A rotor, row by row in Fourier space

(a) A particle on a ring has H = (p − 1/4)² + V on 2π-periodic functions, with p = −i d/dθ and V = −2 cos θ − (1/2) cos 3θ. Enclose its lowest energy E₀.
(b) As in (a), with V = −6 cos θ − (1/2) cos 3θ.
(c) As in (a), with V = −10 cos θ − (1/2) cos 3θ.

Bounds are rounded outwards (lower ones down, upper ones up). Gaps and percentages come from the rounded numbers as printed.

(a) On e^(inθ), H has the diagonal dₙ = (n − 1/4)², with −1 at distance 1 and −1/4 at distance 3. For weights wₙ > 0, 2|ab| ≤ ta² + b²/t with t = wₘ/wₙ on each link shows that H ≥ E if (dₙ − E)wₙ ≥ Σ|Hₙₘ|wₘ, summed over m ≠ n, in every row. Start from w = 1 and raise the weights to the least integers that work.

For E = −4/3 the weights are 2, 4, 8, 6, 2 at n = −2, …, 2:
  n = −2: (307/48)·2 = 307/24 ≥ (1 + 4) + (1/4)(1 + 6) = 27/4
  n = −1: (139/48)·4 = 139/12 ≥ (2 + 8) + (1/4)(1 + 2) = 43/4
  n = 0: (67/48)·8 = 67/6 ≥ (4 + 6) + (1/4)(1 + 1) = 21/2
  n = 1: (91/48)·6 = 91/8 ≥ (8 + 2) + (1/4)(2 + 1) = 43/4
  n = 2: (211/48)·2 = 211/24 ≥ (6 + 1) + (1/4)(4 + 1) = 33/4
Further out w = 1, the left side is at least 427/48 and the right at most 21/4. So E₀ ≥ −4/3 > −1.334.

For E = −7/6 the weights are 3, 12, 27, 20, 6, 2 at n = −2, …, 3:
  n = −2: (299/48)·3 = 299/16 ≥ (1 + 12) + (1/4)(1 + 20) = 73/4
  n = −1: (131/48)·12 = 131/4 ≥ (3 + 27) + (1/4)(1 + 6) = 127/4
  n = 0: (59/48)·27 = 531/16 ≥ (12 + 20) + (1/4)(1 + 2) = 131/4
  n = 1: (83/48)·20 = 415/12 ≥ (27 + 6) + (1/4)(3 + 1) = 34
  n = 2: (203/48)·6 = 203/8 ≥ (20 + 2) + (1/4)(12 + 1) = 101/4
  n = 3: (419/48)·2 = 419/24 ≥ (6 + 1) + (1/4)(27 + 1) = 14
Further out w = 1, the left side is at least 563/48 and the right at most 11. So E₀ ≥ −7/6 > −1.167.

The amplitudes 1, 6, 14, 10, 3, 1 from n = −2 give E₀ ≤ [81/16 + 225/4 + 49/4 + 225/4 + 441/16 + 121/16 − 2(6 + 84 + 140 + 30 + 3) − (1/2)(10 + 18 + 14)]/(1 + 36 + 196 + 100 + 9 + 1) = −6113/5488 < −1.113.

So −1.167 ≤ E₀ ≤ −1.113, a gap of 3.9% of the zero-point energy (1.37). Numerically (uncertified) E₀ ≈ −1.1272. On the same scale the lower bounds −1.334 and −1.167 miss it by 15% and 2.9%, and the upper by 1.0%.

(b) On e^(inθ), H has the diagonal dₙ = (n − 1/4)², with −3 at distance 1 and −1/4 at distance 3.

For E = −14/3 the weights are 3, 7, 11, 10, 5, 2 at n = −2, …, 3:
  n = −2: (467/48)·3 = 467/16 ≥ 3(1 + 7) + (1/4)(1 + 10) = 107/4
  n = −1: (299/48)·7 = 2093/48 ≥ 3(3 + 11) + (1/4)(1 + 5) = 87/2
  n = 0: (227/48)·11 = 2497/48 ≥ 3(7 + 10) + (1/4)(1 + 2) = 207/4
  n = 1: (251/48)·10 = 1255/24 ≥ 3(11 + 5) + (1/4)(3 + 1) = 49
  n = 2: (371/48)·5 = 1855/48 ≥ 3(10 + 2) + (1/4)(7 + 1) = 38
  n = 3: (587/48)·2 = 587/24 ≥ 3(5 + 1) + (1/4)(11 + 1) = 21
Further out w = 1, the left side is at least 731/48 and the right at most 15. So E₀ ≥ −14/3 > −4.667.

For E = −9/2 the weights are 2, 5, 16, 41, 64, 55, 27, 9, 3 at n = −4, …, 4:
  n = −4: (361/16)·2 = 361/8 ≥ 3(1 + 5) + (1/4)(1 + 41) = 57/2
  n = −3: (241/16)·5 = 1205/16 ≥ 3(2 + 16) + (1/4)(1 + 64) = 281/4
  n = −2: (153/16)·16 = 153 ≥ 3(5 + 41) + (1/4)(1 + 55) = 152
  n = −1: (97/16)·41 = 3977/16 ≥ 3(16 + 64) + (1/4)(2 + 27) = 989/4
  n = 0: (73/16)·64 = 292 ≥ 3(41 + 55) + (1/4)(5 + 9) = 583/2
  n = 1: (81/16)·55 = 4455/16 ≥ 3(64 + 27) + (1/4)(16 + 3) = 1111/4
  n = 2: (121/16)·27 = 3267/16 ≥ 3(55 + 9) + (1/4)(41 + 1) = 405/2
  n = 3: (193/16)·9 = 1737/16 ≥ 3(27 + 3) + (1/4)(64 + 1) = 425/4
  n = 4: (297/16)·3 = 891/16 ≥ 3(9 + 1) + (1/4)(55 + 1) = 44
Further out w = 1, the left side is at least 433/16 and the right at most 19. So E₀ ≥ −9/2 = −4.5.

The amplitudes 1, 3, 9, 14, 12, 6, 2 from n = −3 give E₀ ≤ [169/16 + 729/16 + 2025/16 + 49/4 + 81 + 441/4 + 121/4 − 6(3 + 27 + 126 + 168 + 72 + 12) − (1/2)(14 + 36 + 54 + 28)]/(1 + 9 + 81 + 196 + 144 + 36 + 4) = −11187/2512 < −4.453.

So −4.500 ≤ E₀ ≤ −4.453, a gap of 2.3% of the zero-point energy (2.03). Numerically (uncertified) E₀ ≈ −4.4713. On the same scale the lower bounds −4.667 and −4.500 miss it by 9.6% and 1.4%, and the upper by 0.90%.

(c) On e^(inθ), H has the diagonal dₙ = (n − 1/4)², with −5 at distance 1 and −1/4 at distance 3.

For E = −17/2 the weights are 2, 4, 7, 9, 8, 5, 3 at n = −3, …, 3:
  n = −3: (305/16)·2 = 305/8 ≥ 5(1 + 4) + (1/4)(1 + 9) = 55/2
  n = −2: (217/16)·4 = 217/4 ≥ 5(2 + 7) + (1/4)(1 + 8) = 189/4
  n = −1: (161/16)·7 = 1127/16 ≥ 5(4 + 9) + (1/4)(1 + 5) = 133/2
  n = 0: (137/16)·9 = 1233/16 ≥ 5(7 + 8) + (1/4)(2 + 3) = 305/4
  n = 1: (145/16)·8 = 145/2 ≥ 5(9 + 5) + (1/4)(4 + 1) = 285/4
  n = 2: (185/16)·5 = 925/16 ≥ 5(8 + 3) + (1/4)(7 + 1) = 57
  n = 3: (257/16)·3 = 771/16 ≥ 5(5 + 1) + (1/4)(9 + 1) = 65/2
Further out w = 1, the left side is at least 361/16 and the right at most 89/4. So E₀ ≥ −17/2 = −8.5.

For E = −81/10 the weights are 2, 5, 13, 27, 38, 34, 20, 8, 3 at n = −4, …, 4:
  n = −4: (2093/80)·2 = 2093/40 ≥ 5(1 + 5) + (1/4)(1 + 27) = 37
  n = −3: (1493/80)·5 = 1493/16 ≥ 5(2 + 13) + (1/4)(1 + 38) = 339/4
  n = −2: (1053/80)·13 = 13689/80 ≥ 5(5 + 27) + (1/4)(1 + 34) = 675/4
  n = −1: (773/80)·27 = 20871/80 ≥ 5(13 + 38) + (1/4)(2 + 20) = 521/2
  n = 0: (653/80)·38 = 12407/40 ≥ 5(27 + 34) + (1/4)(5 + 8) = 1233/4
  n = 1: (693/80)·34 = 11781/40 ≥ 5(38 + 20) + (1/4)(13 + 3) = 294
  n = 2: (893/80)·20 = 893/4 ≥ 5(34 + 8) + (1/4)(27 + 1) = 217
  n = 3: (1253/80)·8 = 1253/10 ≥ 5(20 + 3) + (1/4)(38 + 1) = 499/4
  n = 4: (1773/80)·3 = 5319/80 ≥ 5(8 + 1) + (1/4)(34 + 1) = 215/4
Further out w = 1, the left side is at least 2453/80 and the right at most 101/4. So E₀ ≥ −81/10 = −8.1.

The amplitudes 1, 4, 9, 13, 12, 7, 3, 1 from n = −3 give E₀ ≤ [169/16 + 81 + 2025/16 + 169/16 + 81 + 2401/16 + 1089/16 + 225/16 − 10(4 + 36 + 117 + 156 + 84 + 21 + 3) − (1/2)(13 + 48 + 63 + 39 + 12)]/(1 + 16 + 81 + 169 + 144 + 49 + 9 + 1) = −6009/752 < −7.990.

So −8.100 ≤ E₀ ≤ −7.990, a gap of 4.4% of the zero-point energy (2.49). Numerically (uncertified) E₀ ≈ −8.0115. On the same scale the lower bounds −8.500 and −8.100 miss it by 20% and 3.6%, and the upper by 0.86%.